A parabolic quantum dot with Dresselhaus coupling in a magnetic field

An electron in the continuum plane has H = ½π² + 18r² + (1/3)(σ_xπ_x − σ_yπ_y) + ½σ_z, with π = p + 1.75(−y, x) for a field B = 3.5, Pauli matrices σ and ħ = m = e = 1. Enclose E, the lowest level with J = L_z − σ_z/2 = −5/2.

Bounds, including intermediate ones, are rounded outwards (lower ones down, upper ones up). Relative gaps and percentages come from the printed numbers.

The Fock–Darwin frequencies are Ω = √(36 + 3.0625) = 6.25 and Ω ± B/2 = 8 and 4.5. With n₊ and n₋ circular quanta, L_z = n₊ − n₋ and the energy is 6.25 + 8n₊ + 4.5n₋ + ½σ_z. The coupling raises n₊ while turning ↓ to ↑, with the squared element (1/3·8)²(n₊ + 1)/6.25 = (256/225)(n₊ + 1), and raises n₋ while turning ↑ to ↓, with 0.36(n₋ + 1). The sector is a chain with energies aᵢ and bonds bᵢ from i to i + 1:
i | n₊, n₋, spin | aᵢ | bᵢ²
0 | 0, 2, ↑ | 15.75 | 1.08
1 | 0, 3, ↓ | 19.25 | 256/225
2 | 1, 3, ↑ | 28.25 | 1.44
3 | 1, 4, ↓ | 31.75 | 512/225
4 | 2, 4, ↑ | 40.75 | 1.8
5 | 2, 5, ↓ | 44.25 | 256/75

Read as a gauge field, the coupling costs 1/9, and the diamagnetic inequality gives H ≥ 6 − 1/9 − 0.5 = 97/18. Completing a square on each mode instead leaves 6.25 − 0.5 − 32/225 for ↓ and 6.25 + 0.5 − 0.08 for ↑, so H ≥ 5047/900.

Cutting the chain gives upper bounds. For lower bounds, Cauchy–Schwarz trades each bond b of the tail for shifts −w and −b²/w of its two sites. If the tail then stays above ε, there are at most as many levels below ε as negative pivots dᵢ = aᵢ − ε − bᵢ²/dᵢ₊₁.

Keep 3 sites, with w alternating between 0.089 and 0.092 from b₂ on. Site 3 becomes 31.75 − 0.092 − 1.44/0.089 ≥ 15.478224, and site 4 becomes 40.75 − 0.089 − (512/225)/0.092 ≥ 15.926700. Every two sites these rise by 8.5 and 0.13. At ε = 15.458277:
  d₂ = 12.791723 − 0.089 ≈ 12.70272
  d₁ = 3.791723 − (256/225)/12.70272 ≈ 3.7021534
  d₀ = 0.291723 − 1.08/3.7021534 ≈ 0.00000089
With no negative pivots, E ≥ 15.458277. The plain cut at ε = 15.458324 has
  d₂ = 12.791676
  d₁ = 3.791676 − (256/225)/12.79168 ≈ 3.7027293
  d₀ = 0.291676 − 1.08/3.7027293 ≈ −0.00000074
With one negative pivot, E ≤ 15.458324.

Keep 4 sites, with w alternating between 0.092 and 0.063 from b₃ on. Site 4 becomes 40.75 − 0.063 − (512/225)/0.092 ≥ 15.95270048, and site 5 becomes 44.25 − 0.092 − 1.8/0.063 ≥ 15.58657142. Every two sites these rise by 0.13 and 6.8. At ε = 15.45827788:
  d₃ = 16.29172212 − 0.092 ≈ 16.1997
  d₂ = 12.79172212 − 1.44/16.1997 ≈ 12.702832
  d₁ = 3.79172212 − (256/225)/12.702832 ≈ 3.70215329
  d₀ = 0.29172212 − 1.08/3.70215329 ≈ 0.0000000017
With no negative pivots, E ≥ 15.45827788. The plain cut at ε = 15.45827814 has
  d₃ = 16.29172186
  d₂ = 12.79172186 − 1.44/16.29172186 ≈ 12.70333341264
  d₁ = 3.79172186 − (256/225)/12.70333341264 ≈ 3.7021565671104
  d₀ = 0.29172186 − 1.08/3.7021565671104 ≈ −0.000000000062
With one negative pivot, E ≤ 15.45827814.

In exact arithmetic, with gaps relative to the oscillator energy 6.25:
sites | first w | lower | upper | relative gap | seconds
1 | 0.3 | 15.44 | 15.76 | 0.051 | 0.03
2 | 0.092 | 15.4581 | 15.4647 | 0.0011 | 0.04
3 | 0.089 | 15.458277 | 15.458324 | 7.5e-6 | 0.04
4 | 0.092 | 15.45827788 | 15.45827814 | 4.2e-8 | 0.04

The eigenstate's weights on sites 0 to 3 are about 0.9264, 0.0730, 5.1e-4 and 2.8e-6 (uncertified). They give ⟨σ_z⟩ ≈ 0.854. Second-order perturbation theory from site 0 gives 15.75 − 1.08/3.5 ≈ 15.4414, which is below the best lower bound by 0.27% of 6.25.

The lowest level at six values of J:
J | without the coupling | lower | upper
3/2 | 13.75 | 13.50314 | 13.50315
1/2 | 5.75 | 5.62491 | 5.62492
−1/2 | 6.75 | 6.64749 | 6.64750
−3/2 | 11.25 | 11.05052 | 11.05053
−5/2 | 15.75 | 15.45827 | 15.45828
−7/2 | 20.25 | 19.87012 | 19.87013
Of these, J = 1/2 is the lowest. Any other J has n₊ ≥ 2 or n₋ ≥ 4, so its quanta carry at least 16. Completing squares with a share 0.1 of that energy absorbs the coupling, and leaves at least 6.25 + 0.9·16 + min(−0.5 − (32/225)/0.1, 0.5 − 0.08/0.1) ≥ 18.727, so J = 1/2 is the ground state.